Zero-point energy of PO₂ with the exact kinetic energy

In PO₂, let ρ₁ and ρ₂ be the vectors from the central P to the two O atoms, in units of 1.472 Å, and θ the angle between them. Put uᵢ = 1/|ρᵢ|, zᵢ = 1 − uᵢ and d = cos θ + 0.696. With the commonest isotopes and the centre of mass removed, in cm⁻¹,

H = −0.4864(∇₁² + ∇₂²) − (0.5012∇₁ + 0.5012∇₂)² + V₁ + V₂ + 0.4864(u₁² + u₂²)(45200d² − 16000d³) + W,
Vᵢ = 502000zᵢ² − 740000zᵢ³ + 40000000zᵢ⁶,
W = 40000z₁z₂ − 24000(z₁u₁d + z₂u₂d).

The potential was fitted to B3LYP/def2-TZVPP gradients near equilibrium, except for the sixth powers, which were added to keep each Vᵢ above most of its quadratic term. The bend had its last coefficient reduced in size, to leave it one minimum. The rounded numbers define H. Bound the lowest of its levels E₀ ≤ E₁ ≤ … with zero angular momentum and no exchange symmetry imposed. All claims are about this model, not about experiment.

Bounds, including any figure marked "at least", are rounded outwards (lower ones down, upper ones up), and the coefficients of inequalities in the safe direction. Gaps and percentages come from the printed bounds.

Three steps lead to a solvable operator below H. The term with the sum of gradients is the central P atom's kinetic energy, which is nonnegative and is dropped. By Sturm's theorem Vᵢ ≥ 409000zᵢ². And completing squares, 40000z₁z₂ ≥ −20000(z₁² + z₂²) and −24000zᵢuᵢd ≥ −21200zᵢ² − 14000·0.4864uᵢ²d².

At zero angular momentum ψ depends only on the lengths ρᵢ and on c = cos θ, and on ρ₁ρ₂ψ each −∇ᵢ² acts as −∂²/∂ρᵢ² + uᵢ²L², with L² = −∂_c(1 − c²)∂_c. What is left therefore separates, since both bonds see the same angular operator L² + 31200d² − 16000d³. Its lowest levels λ are at least 125.35, 375.65, 622.48 and 865.68, as found in Legendre polynomials with the potential among high degrees replaced by its minimum.

Each bond is then a Kratzer problem k(−∂²/∂ρ² + λu²) + Dz², with levels D(1 − g/n²) for g = D/k and n = v + ½ + √(g + λ + ¼), v = 0, 1, …. For P–O, k = 0.4864 and D = 409000 − 20000 − 21200 = 367800, so g ≈ 756168 and the lowest has n − √g ≈ 0.572216 and an energy of at least 483.57. Adding the two bonds' energies at the same λ, for quanta (v₁, v₂, angular), gives E₀ ≥ 967.14 from (0, 0, 0), E₁ ≥ 1210.06 from (0, 0, 1), E₂ ≥ 1449.44 from (0, 0, 2) and E₃ ≥ 1685.16 from (0, 0, 3) (200 ms).

That bound on E₀ is 425 under the best upper bound below, or 31% of E₀. In the best trial state below (uncertified), the central atom's kinetic energy accounts for 225 of it, the lowered stretching curves for 108 and the cross terms for 73; the other 19 is gained by relaxing the state.

Temple's inequality needs a bound on E₁ above E₀ ≈ 1391.9, and 1210.06 is below it. Call the separable operator H₀. The levels of H₀ + t(H − H₀) rise with t, so a lower bound at one t holds at all larger t, and for H. If at some t a level's Ritz value is under the known bound on the next, Lehmann's method bounds that level and all lower ones from below. Starting from the separable state (0, 0, 3), with 520 functions (29 s):

t | known | Ritz value of the level beneath, at this t | new bounds
0.28 | E₃ ≥ 1685.16 | 1658.6 | E₂ ≥ 1657.1
0.74 | E₂ ≥ 1657.1 | 1636.9 | E₁ ≥ 1636.4

Now take ρ₁^826.3 exp(−825ρ₁) ρ₂^826.3 exp(−825ρ₂) (1 − cos θ)^94(1 + cos θ)^17 times a polynomial in ρ₁, ρ₂ and cos θ. All integrals are rational multiples of its norm (4.3 s). The Ritz energy ε is an upper bound, and with E₁ ≥ 1636.4 and the variance σ², Temple's lower bound is ε − σ²/(1636.4 − ε), provided that the denominator is positive.

degree | functions | ε | σ² | Temple's bound | gap/E₀
0 | 1 | 1419 | 45740 | 1208 | 15%
2 | 10 | 1395 | 5491 | 1371 | 1.7%
4 | 35 | 1392.1 | 545.0 | 1389.8 | 0.17%
6 | 84 | 1391.91 | 71.08 | 1391.61 | 0.022%
8 | 165 | 1391.886 | 15.87 | 1391.820 | 0.0047%
10 | 286 | 1391.883 | 4.550 | 1391.863 | 0.0014%

So 1391.863 ≤ E₀ ≤ 1391.883 for PO₂. The harmonic frequencies of this H are 1326.34, 1077.37 and 393.63, and half their sum, 1398.67, is too high by at least 6.7. The best state has ⟨zᵢ⟩ = 0.00262 and ⟨d⟩ = −0.00033, uncertified.

Gaps and ratios use the printed bounds unless stated. Intermediate decimals and uncertified values are each rounded from full precision. The final lower bound is the row of degree 10.